Sums of squares for the XY chain in a transverse field

Each site n ∈ ℤ has a spin ½, with Pauli matrices Xₙ, Yₙ, Zₙ, and

H = Σₙ [−XₙXₙ₊₁ − 0.5 YₙYₙ₊₁ − 2 Zₙ].

Bound the ground-state energy per site, e, by writing H as a constant plus squares.

Bounds are rounded outwards (lower ones down, upper ones up). Gaps come from the printed numbers, unless stated otherwise.

Term by term, e ≥ −3.5. Anticommuting terms do better: (−X₁X₂ − 0.5Y₂Y₃ − 2Z₂)² = 5.25, so e ≥ −√5.25 ≥ −2.292.

A square A†A has a nonnegative mean, and a Pauli string's lies in [−1, 1]. Write ≃ for equality once summed over translates.
A = 4 − 2Z₁ − 2Z₂ − 2X₁X₂ − Y₁Y₂ has A†A = 29 − 16Z₁ − 16Z₂ − 16X₁X₂ − 8Y₁Y₂ + 4Z₁Z₂ ≃ 29 − 32Z₁ − 16X₁X₂ − 8Y₁Y₂ + 4Z₁Z₂.
The summand of H is then ≃ 0.0625 A†A − 1.8125 − 0.25 Z₁Z₂, so e ≥ −1.8125 − 0.25 = −2.0625.

A better choice:
B = 5 − 5Z₂ − X₁X₂ + Y₂Y₃ has B†B = 52 − 50Z₂ − 10X₁X₂ + 10Y₂Y₃ ≃ 52 − 50Z₁ − 10X₁X₂ + 10Y₁Y₂.
C = 10 − 5Z₁ − 5Z₂ − 6X₁X₂ − 4Y₁Y₂ has C†C = 202 − 100Z₁ − 100Z₂ − 120X₁X₂ − 80Y₁Y₂ + 2Z₁Z₂ ≃ 202 − 200Z₁ − 120X₁X₂ − 80Y₁Y₂ + 2Z₁Z₂.
The summand of H is then ≃ 0.01 B†B + 0.0075 C†C − 2.035 − 0.015 Z₁Z₂, so e ≥ −2.035 − 0.015 = −2.05.

Matrix-product states of bond dimension χ give e ≤ −2.036853 (χ = 2) and −2.036855 (χ = 4 to 32). From its unrounded means, the best has ⟨B†B⟩ = 0.43 and ⟨C†C⟩ = 1.1. With their weights these contribute 0.0043 + 0.0083 = 0.0126 to its excess of about 0.0131 over −2.05, and the leftover strings the rest. The best product state found has −2.000000, which puts the correlation energy at about 0.036855. Gaps to −2.036855 below are fractions of that.

A semidefinite program finds the best squares built from all strings, of limited length, in a window of sites, with leftover terms of H bounded by their size:

most factors | most sites spanned | window | strings | e ≥ | gap | time
1 | 1 | 4 | 13 | −2.0429 | 16% | 0.02 s
1 | 1 | 12 | 37 | −2.03738 | 1.4% | 0.03 s
2 | 2 | 4 | 40 | −2.0424 | 15% | 0.02 s
2 | 2 | 10 | 112 | −2.03698 | 0.34% | 0.1 s
2 | 3 | 6 | 100 | −2.0381 | 3.4% | 0.1 s
3 | 3 | 4 | 112 | −2.0424 | 15% | 0.08 s
3 | 3 | 6 | 208 | −2.0381 | 3.4% | 0.6 s
2 | 3 | 10 | 184 | −2.036937 | 0.22% | 0.6 s
3 | 3 | 8 | 304 | −2.03715 | 0.80% | 4 s
3 | 4 | 6 | 397 | −2.0381 | 3.4% | 2 s

So −2.036937 ≤ e ≤ −2.036855. The lower bound comes from the row (2, 3, 10), by a separate certificate that is not printed. The row (2, 3, 10) falls from −2.036937 to −2.03696 when the squares may not use Xₙ anywhere and −2.03696 without Yₙ. Dropping XₙXₙ₊₁, Zₙ, the identity, YₙYₙ₊₁, XₙYₙ₊₁ or YₙXₙ₊₁ alone widens its unrounded gap by under 3%. Other strings, which it uses no more than these, were not tested.

uncertified mean | best row's optimum | trial state
XₙXₙ₊₁ | 0.157 | 0.156
YₙYₙ₊₁ | −0.133 | −0.133
Zₙ | 0.973 | 0.974
ZₙZₙ₊₁ | 0.968 | 0.968